Three-index conditions on a few orbitals: quintet CoF₆³⁻, (14e, 9o)

The model geometry, chosen for the quintet, is Oh, with these bond lengths in Å: each Co–F 1.89. H is the Coulomb Hamiltonian of 14 electrons in the 9 natural orbitals of a ⁵B₂g CASSCF/def2-SVP solution, with 35 inner orbitals (10 ag, 1 b₁g, 2 b₂g, 1 b₃g, 7 b₁u, 7 b₂u, 7 b₃u) kept full. This finite model is defined by its integrals in double precision, and its lower bounds say nothing about the continuum.

Orbitals (D2h labels; main atomic weights):
1 (b₂g): Co 3d
2 (b₁g): π(Co–F); F2/F5 2p 49%, F3/F6 2p 47%
3 (b₃g): π(Co–F); F2/F5 2p 49%, F1/F4 2p 47%
4 (ag): σ(Co–F2, Co–F5); F2/F5 2p 59%, F1/F3/F4/F6 2p 28%
5 (ag): σ(Co–F); F1/F3/F4/F6 2p 89%, Co 3d 10%
6 (ag): σ*(Co–F2, Co–F5); Co 3d 85%
7 (b₁g), 8 (b₃g), 9 (ag): Co 3d

The determinant Φ with occupations |222221111⟩ and unpaired spins up lies at −1977.0886 hartree. E is H's lowest quintet eigenvalue, in millihartree (mEh) from there, and −E will be called the correlation energy. On which orbitals must T1 and T2′ be imposed to mend the DQG lower bound?

Energy bounds are rounded outwards (lower ones down, upper ones up). The gaps and percentages that follow come from the printed numbers, and are rounded up where marked ≤.

⟨H⟩ is linear in the one- and two-electron density matrices (the moments), so its minimum under conditions that every state obeys is a lower bound, here certified in interval arithmetic. The minimizing moments are called the optimum. With annihilators a, occupations n = a†a and their total N, ⟨B†B⟩ ≥ 0 for any linear combination B of monomials aa (D), a†a† (Q) or a†a (G). For aaa (T1) or a†aa (T2), the three-electron terms cancel in ⟨B†B + BB†⟩ ≥ 0. T2′ is ⟨B†B + CC†⟩ ≥ 0, where C is of type a†aa and B adds single annihilators to it. With S_z = S = 2, the sum rules are ⟨X(N↑ − 9)⟩ = ⟨X(N↓ − 5)⟩ = ⟨XS₊⟩ = 0 for X = 1 or a†a.

Full CI (36 ⁵B₂g functions) gives a state Ψ with the leading weights |222221111⟩ 0.998, |222112112⟩ 0.00042, |122211221⟩ 0.00032, |212122211⟩ 0.00021, |221122121⟩ 0.00021 and occupations 2.000, 2.000, 2.000, 1.999, 1.999, 1.001, 1.001, 1.001, 1.001. Ψ proves E ≤ −2.0519 and is numerically exact, so a lower bound's gap to that is its own slack. DQG gives E ≥ −2.1636 in 3.6 s, a gap of 0.1117 mEh, or 5.4% of the correlation energy.

Restricted to k orbitals, T1 and T2′ are matrices with one row for each operator, or C(2k,3) + 2k C(2k,2) + 2k rows. The DQG optimum, with (uncertified) occupations 1.999, 2.000, 2.000, 1.999, 1.999, 1.001, 1.001, 1.001, 1.001, violates them by over 10⁻⁵ on 0 of the 36 pairs, 17 of the 84 triples and 70 of the 126 quadruples of orbitals. An eigenvalue is the least value of a condition's mean square over B with coefficients of norm 1. Each line below adds the conditions on one of the most violated sets to DQG, or on all sets of a size at once, as separate matrices.
orbitals | rows | lowest eigenvalue | E ≥ | DQG gap closed
{1,5,6} | 116 | −0.00034 | −2.1513 | 11%
{1,6,9} | 116 | −0.00030 | −2.1555 | 7.3%
{1,4,6} | 116 | −0.00019 | −2.1563 | 6.5%
{1,5,6,9} | 288 | −0.00035 | −2.1483 | 14%
{1,2,5,6} | 288 | −0.00034 | −2.1513 | 11%
{1,3,5,6} | 288 | −0.00034 | −2.1513 | 11%
{1,4,5,6} | 288 | −0.00034 | −2.1512 | 11%
all pairs | 1152 | – | −2.1636 | 0%

Now grow the best of those quadruples, 1 [Co 3d], 5 [σ(Co–F)], 6 [σ*(Co–F2, Co–F5)] and 9 [Co 3d], by adding each time the orbital that exposes the lowest eigenvalue. The DQG optimum violates T2′ on the set. For B = a†₁↓a₆↓a₅↓ (braces are anticommutators), {B†, B} = (1−n₁↓)n₅↓n₆↓ + n₁↓(1−n₅↓)(1−n₆↓) = n₁↓ − n₁↓n₅↓ − n₁↓n₆↓ + n₅↓n₆↓ has the mean 0.0003 in Ψ, but −0.0003 in that optimum. With 288 rows on {1,5,6,9} (4.2 s), E ≥ −2.1483: 14% of the DQG gap is closed.

Adding orbital 2, 3, 4, 7 or 8 would expose an eigenvalue of about 0, about 0, −0.00029, −0.00006 or −0.00006, so 4 [σ(Co–F2, Co–F5)] is next. The previous optimum violates T2′ on the enlarged set. Take B₁ = a†₁↓a₉↓a₄↓ and B₂ = a†₁↓a₆↓a₅↓.
rounded mean of | Ψ | optimum
{B₁†, B₁} = (1−n₁↓)n₄↓n₉↓ + n₁↓(1−n₄↓)(1−n₉↓) = n₁↓ − n₁↓n₄↓ − n₁↓n₉↓ + n₄↓n₉↓ | 0.00044 | 0.00071
{B₂†, B₂} = (1−n₁↓)n₅↓n₆↓ + n₁↓(1−n₅↓)(1−n₆↓) | 0.00034 | 0.00000
{B₁†, B₂} = [(1−n₁↓) + n₁↓]a†₄↓a†₉↓a₆↓a₅↓ = a†₄↓a†₉↓a₆↓a₅↓ | −0.00033 | −0.00038
In the last column B₂ has a mean square of about zero, which by Cauchy–Schwarz leaves no room for such a cross term. For B = B₁ + 2B₂, ⟨B†B + BB†⟩ = 0.00071 + 4×0.00000 − 4×0.00038 = −0.00081, against 0.00048 in Ψ. With 580 rows on {1,4,5,6,9} (4.9 s), E ≥ −2.1293: 31% of the DQG gap is closed.

Adding orbital 2, 3, 7 or 8 would expose an eigenvalue of −0.00004, −0.00004, −0.00011 or −0.00011, so 7 [Co 3d] is next. The previous optimum violates T1 on the enlarged set. For B = a₇↓a₆↓a₄↓, {B†, B} = n₄↓n₆↓n₇↓ + (1−n₄↓)(1−n₆↓)(1−n₇↓) = 1 − n₄↓ − n₆↓ − n₇↓ + n₄↓n₆↓ + n₄↓n₇↓ + n₆↓n₇↓ has the mean 0.00004 in Ψ, but −0.00009 in that optimum. With 1,024 rows on {1,4,5,6,7,9} (5.4 s), E ≥ −2.1265: 33% of the DQG gap is closed.

Adding orbital 2, 3 or 8 would expose an eigenvalue of −0.00016, −0.00009 or −0.00025, so 8 [Co 3d] is next. The previous optimum violates T1 on the enlarged set. Take B₁ = a₉↓a₈↓a₇↓ and B₂ = a₉↓a₅↓a₁↓.
rounded mean of | Ψ | optimum
{B₁†, B₁} = n₇↓n₈↓n₉↓ + (1−n₇↓)(1−n₈↓)(1−n₉↓) = 1 − n₇↓ − n₈↓ − n₉↓ + n₇↓n₈↓ + n₇↓n₉↓ + n₈↓n₉↓ | 0.99841 | 0.99786
{B₂†, B₂} = n₁↓n₅↓n₉↓ + (1−n₁↓)(1−n₅↓)(1−n₉↓) | 0.00033 | 0.00019
{B₁†, B₂} = [n₉↓ + (1−n₉↓)]a†₇↓a†₈↓a₅↓a₁↓ = a†₇↓a†₈↓a₅↓a₁↓ | −0.01787 | −0.02023
In the last column the cross term's size exceeds the Cauchy–Schwarz limit √(0.99786×0.00019) = 0.01377. For B = B₁ + 34B₂, ⟨B†B + BB†⟩ = 0.99786 + 1156×0.00019 − 68×0.02023 = −0.15814, against 0.16473 in Ψ.
The previous optimum violates T2′ on the enlarged set. Take B₁ = a†₁↓a₉↓a₈↓ and B₂ = a†₇↓a₉↓a₅↓.
rounded mean of | Ψ | optimum
{B₁†, B₁} = (1−n₁↓)n₈↓n₉↓ + n₁↓(1−n₈↓)(1−n₉↓) = n₁↓ − n₁↓n₈↓ − n₁↓n₉↓ + n₈↓n₉↓ | 0.99863 | 0.99796
{B₂†, B₂} = n₅↓(1−n₇↓)n₉↓ + (1−n₅↓)n₇↓(1−n₉↓) | 0.00034 | 0.00021
{B₁†, B₂} = −[n₉↓ + (1−n₉↓)]a†₇↓a†₈↓a₅↓a₁↓ = −a†₇↓a†₈↓a₅↓a₁↓ | 0.01787 | 0.02023
In the last column the cross term's size exceeds the Cauchy–Schwarz limit √(0.99796×0.00021) = 0.01448. For B = B₁ − 35B₂, ⟨B†B + BB†⟩ = 0.99796 + 1225×0.00021 − 70×0.02023 = −0.16089, against 0.16423 in Ψ. With 1,652 rows on {1,4,5,6,7,8,9} (6.7 s), E ≥ −2.0784: 76% of the DQG gap is closed.

Adding orbital 2 or 3 would expose an eigenvalue of −0.00016 or −0.00016, so 2 [π(Co–F)] is next. The previous optimum violates T1 on the enlarged set. Take B₁ = a₈↓a₇↓a₆↓ and B₂ = a₇↓a₂↓a₁↓.
rounded mean of | Ψ | optimum
{B₁†, B₁} = n₆↓n₇↓n₈↓ + (1−n₆↓)(1−n₇↓)(1−n₈↓) = 1 − n₆↓ − n₇↓ − n₈↓ + n₆↓n₇↓ + n₆↓n₈↓ + n₇↓n₈↓ | 0.99842 | 0.99826
{B₂†, B₂} = n₁↓n₂↓n₇↓ + (1−n₁↓)(1−n₂↓)(1−n₇↓) | 0.00005 | −0.00001
{B₁†, B₂} = −[n₇↓ + (1−n₇↓)]a†₆↓a†₈↓a₂↓a₁↓ = −a†₆↓a†₈↓a₂↓a₁↓ | −0.00628 | −0.00724
The last column's −0.00001 for B₂ is already impossible, and the cross term makes it worse. For B = B₁ + 82B₂, ⟨B†B + BB†⟩ = 0.99826 − 6724×0.00001 − 164×0.00724 = −0.25634, against 0.30470 in Ψ.
The previous optimum violates T2′ on the enlarged set. Take B₁ = a†₄↓a₂↓a₁↓ and B₂ = a†₆↓a₇↓a₁↓.
rounded mean of | Ψ | optimum
{B₁†, B₁} = n₁↓n₂↓(1−n₄↓) + (1−n₁↓)(1−n₂↓)n₄↓ = n₄↓ + n₁↓n₂↓ − n₁↓n₄↓ − n₂↓n₄↓ | 0.00069 | 0.00067
{B₂†, B₂} = n₁↓(1−n₆↓)n₇↓ + (1−n₁↓)n₆↓(1−n₇↓) | 0.00021 | 0.00010
{B₁†, B₂} = [n₁↓ + (1−n₁↓)]a†₂↓a†₆↓a₇↓a₄↓ = a†₂↓a†₆↓a₇↓a₄↓ | −0.00033 | −0.00032
In the last column the cross term's size exceeds the Cauchy–Schwarz limit √(0.00067×0.00010) = 0.00026. For B = B₁ + 2B₂, ⟨B†B + BB†⟩ = 0.00067 + 4×0.00010 − 4×0.00032 = −0.00021, against 0.00021 in Ψ. With 2,496 rows on {1,2,4,5,6,7,8,9} (11 s), E ≥ −2.0581: 94% of the DQG gap is closed.

Orbital 3 [π(Co–F)] comes last. With 3,588 rows on {1,2,3,4,5,6,7,8,9} (20 s), E ≥ −2.0520: 99.9% of the DQG gap is closed, and 0.0001 mEh (≤ 0.0049% of the correlation energy) is left.

So 7 of the 9 orbitals, with 46% of the rows, bring 76% of what all 9 gain.